One biased qubit and two modes with rotating-wave and transverse coupling

With Pauli matrices X, Y, Z and untruncated oscillators a and b, in units of a's quantum,
H = 0.1X + 0.5Z + a†a + 2b†b + [(0.4X − 0.4iY)a† + h.c.] + X(b + b†).
Bound the ground energy E from below, by sums of squares and by constraints on the ground state's moments.

Bounds are rounded outwards (lower ones down, upper ones up). Gaps and percentages come from the printed numbers, unless stated otherwise.

H is real. A Ritz state with up to 8 quanta gives E ≤ −0.92367805, which is S ≈ 0.414 below the uncoupled level at −0.510. Dropping the squares A†A with A = 0.4X − 0.4iY + a and 2A†A with A = 0.5X + b leaves −0.82 + 0.1X + 0.18Z, so E ≥ −1.0260, a gap of 0.25 S.

Any other squares A†A may be dropped too, if what remains acts on the qubit alone. Letting A combine a, a†, b, b† and qubit operators of the same symmetry gives −0.9585, closing 66% of that gap. Further terms in A, the best pair first, with the runners-up in brackets:
Zb and Zb†: −0.9312, 93% closed (in their place, the pair with Za would reach about −0.9356 and that with iYa −0.9391).
iYb and iYb†: −0.9288, 95% closed (in their place, the pair with iYa would reach about −0.9293 and that with Xa −0.9295).
Za and Za†: −0.9270, 97% closed (in their place, the pair with Xb would reach about −0.9270 and that with Xa −0.9277).
iYa and iYa†: −0.9258, 98% closed (in their place, the pair with Xa would reach about −0.9262 and that with Xb −0.9266).

Pruned and rounded, such a certificate is H = R + Σ Qᵢⱼvᵢ†vⱼ, with Q positive semidefinite and given by its lower triangle:
v = (X, iY, Z, a, a†, b, b†, Zb, Zb†),
Q = [0.272; −0.257, 0.591; −0.033, 0.05, 0.035; 0.418, −0.338, −0.001, 0.989; −0.018, 0.062, 0.001, 0, 0.011; 0.1, 0.012, 0.018, 0.001, −0.017, 0.258; 0.026, −0.037, −0.018, 0.017, −0.001, −0.008, 0.011; −0.111, 0.814, −0.009, −0.001, 0.123, 0.007, −0.004, 1.712; −0.062, 0.06, 0.009, −0.123, 0.001, 0.004, −0.007, 0.008, 0.019].
Expanding reproduces H's terms with oscillators, for example:
Xa: 0.418 − 0.018 = 0.4
iYa: 0.338 + 0.062 = 0.4
Xb: 0.1 + 0.026 + 0.814 + 0.06 = 1
a†a: 0.989 + 0.011 = 1
b†b: 0.258 + 0.011 + 1.712 + 0.019 = 2
b: −0.009 + 0.009 = 0
Za: −0.001 + 0.001 = 0
iYb: 0.111 − 0.062 − 0.012 − 0.037 = 0
Zb: 0.018 − 0.018 = 0
ab: 0.017 − 0.017 = 0
What remains is R = −0.939, so E ≥ −0.939. This short version closes 85% of the first gap.

Allowing every A that is linear in the oscillators is the same as minimizing ⟨H⟩ over moments of degree 2 with all ⟨A†A⟩ ≥ 0, and gives −0.9257. An eigenstate also has ⟨[H, O]⟩ = 0, which that optimum violates. Of the most violated cases, these four gain most, with shares from unrounded bounds:
[H, Xa] = −0.4 − 0.4Z − Xa + iYa + 0.8(Za² − Za†a) has the mean 0.0071. Imposed alone, it closes 1.4% of what is left.
[H, Xb] = −1 − 2Xb + iYb + 0.8(Zab − Za†b) has the mean 0.0076. Imposed alone, it closes 1.2% of what is left.
[H, Zb] = −iY − 0.2iYb − 2Zb − 0.8(Xab − Xa†b) − 0.8i(Yab + Ya†b) − 2i(Yb² + Yb†b) has the mean 0.0079. Imposed alone, it closes under 1% of what is left.
[H, iYa] = −0.4 − 0.4Z + Xa − iYa − 0.2Za − 0.8(Za² + Za†a) − 2(Zab + Zb†a) has the mean 0.0074. Imposed alone, it closes under 1% of what is left.
A ground state has ⟨O†[H, O]⟩ ≥ 0 as well, since O cannot lower its energy. The cases that limit the fourth moments are
O = a²: ⟨0.8Xa†²a − 0.8iYa†²a + 2a†²a²⟩ ≤ 0.
O = ab: ⟨Xa†b†a + 0.4Xa†b†b − 0.4iYa†b†b + 3a†b†ab⟩ ≤ 0.
O = b²: ⟨2Xb†²b + 4b†²b²⟩ ≤ 0.

In the table O runs over the products whose commutator fits the degree, and ⟨Oᵢ†[H, Oⱼ]⟩ is a positive matrix.
constraints | moments | lower bound | gap/S | time
degree 2: squares | 32 | −0.9257 | 0.0049 | 8 ms
and [H, O] | 32 | −0.9251 | 0.0034 | 9 ms
and O†[H, O] | 32 | −0.9251 | 0.0034 | 20 ms
degree 4: squares alone | 145 | −0.9257 | 0.0049 | 40 ms
and O†[H, O] for O = a², ab, b² | 145 | −0.923700 | 5.3e-5 | 40 ms
and [H, O] | 145 | −0.923690 | 2.9e-5 | 40 ms
and O†[H, O] | 145 | −0.92367808 | 7.2e-8 | 0.1 s
Squares of degree 4 alone gain nothing, as their quartic terms cannot cancel. The solver's residuals are bounded with the ground state's ‖aᵏψ‖ ≤ 0.8ᵏ and ‖bᵏψ‖ ≤ 0.5ᵏ, which follow from taking those powers for O. Maximizing ⟨H⟩ under the last row's constraints gives E ≤ −0.9236743 with no trial state.

With ⟨H⟩ held below the Ritz bound, the sixth row encloses these moments of the equal mixture of ground states:
moment | first row's optimum (uncertified) | proved
⟨X⟩ | −0.677 | [−0.6768, −0.6763]
⟨Z⟩ | −0.577 | [−0.5808, −0.5805]
⟨Xa⟩ | −0.193 | [−0.1911, −0.1909]
⟨iYa⟩ | −0.037 | [−0.0319, −0.0317]
⟨Xb⟩ | −0.426 | [−0.4225, −0.4224]
⟨a²⟩ | 0.062 | [0.0636, 0.0637]
⟨a†a⟩ | 0.080 | [0.0780, 0.0782]
⟨b†b⟩ | 0.193 | [0.1896, 0.1898]